Stability against breakup of p p π⁻ π⁻ π⁻

Five point charges move in continuous three-dimensional space, with H = Σ pᵢ²/2mᵢ + Σᵢ<ⱼ qᵢqⱼ/rᵢⱼ and ħ = 1. Particles 1 to 5 are p, p, π⁻, π⁻, π⁻, with charges +1, +1, −1, −1, −1 and masses 8.88, 8.88, 1.321, 1.321, 1.321 in muon masses, so that energies are in muonic hartree. Only Coulomb forces act, and nothing decays. E is the bottom of the spectrum, at zero total momentum. No exclusion principle is imposed, as if identical particles were bosons or all had different internal states. Labels such as 13 name groups of particles. Is there a bound state, and by how much?

All bounds are rounded outwards (lower ones down, upper ones up), with T and the required −V rounded up. Percentages come from the printed numbers and, except the first trial function's, are rounded down.

By the HVZ theorem the continuum starts at the lowest breakup into two fragments. A trial energy proves binding only against lower bounds on those. A fragment with no attraction counts as 0, and a pair with attraction −g/r and ν = 1/mᵢ + 1/mⱼ has −g²/(2ν). Triples are bounded below by a verified local energy (Barta) or by their pairs, and quadruples by a splitting into triples or by H₂'s clamped-nuclei curve. Upper bounds come from Gaussians or from their own breakups. Rounded outwards:
13 (p π⁻), 14, 15, 23, 24, 25: g = 1, ν = 1/8.88 + 1/1.321, energy [−0.57497, −0.57496]
123 (p p π⁻), 124, 125: [−0.62927, −0.62737], at least 9.1% below its pair 13
134 (p π⁻ π⁻), 135, 145, 234, 235, 245: [−0.60629, −0.60305], at least 4.8% below its pair 13
1234 (p p π⁻ π⁻), 1235, 1245: [−1.31083, −1.22561]
1345 (p π⁻ π⁻ π⁻), 2345: [−0.86404, −0.60305]

The breakups, up to symmetry, are:
fragments | their charges | energy
1234 + 5 | 0, −1 | [−1.31083, −1.22561]
134 + 25 | −1, 0 | [−1.18126, −1.17801]
123 + 45 | +1, −2 | [−0.62927, −0.62737]
1345 + 2 | −2, +1 | [−0.86404, −0.60305]
345 + 12 | −3, +2 | 0
The lowest is 1234 + 5.

A first trial function is exp(−Σ aᵢⱼrᵢⱼ²), with a₁₃ = a₁₄ = a₁₅ = a₂₃ = a₂₄ = a₂₅ = 0.10 and the rest zero. Its kinetic energy is (3/2)Σaν ≈ (3/2)(6 × 0.10 × 0.8696) ≈ 0.783. Each ⟨1/r⟩ is √(8/(πΩ)), where Ω is the pair's resistance in a network of conductances aᵢⱼ: Ω₁₂ = 6.667, Ω₁₃ = Ω₁₄ = Ω₁₅ = Ω₂₃ = Ω₂₄ = Ω₂₅ = 6.667, Ω₃₄ = Ω₃₅ = Ω₄₅ = 10.00. The potential energy is 0.6180 − 6 × 0.6180 + 3 × 0.5046 ≈ −1.576. The total, about −0.793, is 40% short of −1.31083.

Sums of such Gaussians, symmetrized and with every aᵢⱼ locally optimized as a random search adds terms, under a growing cap on their widths, give in ball arithmetic the upper bounds U. Margins are relative, and rounded down.
Gaussians | U | margin below −1.31083 | below −1.22561 (no proof) | seconds
1 | −1.154 | −12.0% | −5.85% | 0.1
4 | −1.282 | −2.20% | 4.60% | 0.4
12 | −1.319 | 0.623% | 7.61% | 1.9
35 | −1.32653 | 1.19% | 8.23% | 5.4
100 | −1.32770 | 1.28% | 8.32% | 16
300 | −1.32784 | 1.29% | 8.34% | 97

U first passes −1.31083 with 12 Gaussians. The system is bound, by at least 0.0170. A separate splitting of H into triples gives E ≥ −2.3249, so the binding energy is at most 1.10.

In the last trial state (⟨1/r⟩ is rounded so as to raise the energy, and ⟨r⟩ is uncertified):
pairs | qᵢqⱼ | ⟨1/r⟩ | ⟨r⟩ | ⟨r⟩ of the pair alone
12 | +1 | 0.64642 | 1.84 | –
13, 14, 15, 23, 24, 25 | −1 | 0.78514 | 2.00 | 1.30
34, 35, 45 | +1 | 0.46959 | 2.81 | –
Its potential energy is thus V ≤ −2.6556, and its kinetic energy is found to be T ≤ 0.94395/m₁ + 0.94395/m₂ + 0.49108/m₃ + 0.49108/m₄ + 0.49108/m₅. For other masses the same state, best dilated, gives E ≤ −V²/(4T). That proves binding if it's below each breakup whose fragments don't have opposite charges, since a 1/r tail binds any that do. For a fragment of three or more, lighter particles keep the lower bound, and ones f times as heavy at worst multiply it by f. For example:
change | T | E ≤ | those breakups ≥ | verdict
m₁ × 0.97 | 1.3312 | −1.3244 | −1.3109 (1234 + 5) | bound
m₁ × 1.03 | 1.3248 | −1.3308 | −1.3502 (1234 + 5) | undecided
m₃ × 0.97 | 1.3394 | −1.3163 | −1.3109 (1234 + 5) | bound
m₃ × 1.03 | 1.3171 | −1.3385 | −1.3502 (1234 + 5) | undecided
m₁ and m₂ × 0.97 | 1.3345 | −1.3211 | −1.3109 (1234 + 5) | bound
m₁ and m₂ × 1.03 | 1.3217 | −1.3339 | −1.3502 (1234 + 5) | undecided
m₃, m₄ and m₅ × 0.97 | 1.3624 | −1.2940 | −1.3109 (1234 + 5) | undecided
m₃, m₄ and m₅ × 1.03 | 1.2954 | −1.3610 | −1.3502 (1234 + 5) | bound
At the original masses it's enough that −V ≥ 2.6387 > √(4 × 1.3279 × 1.31083). The repulsions add up to at most 2.056 and can only raise thresholds, so they could all be 0.82% stronger.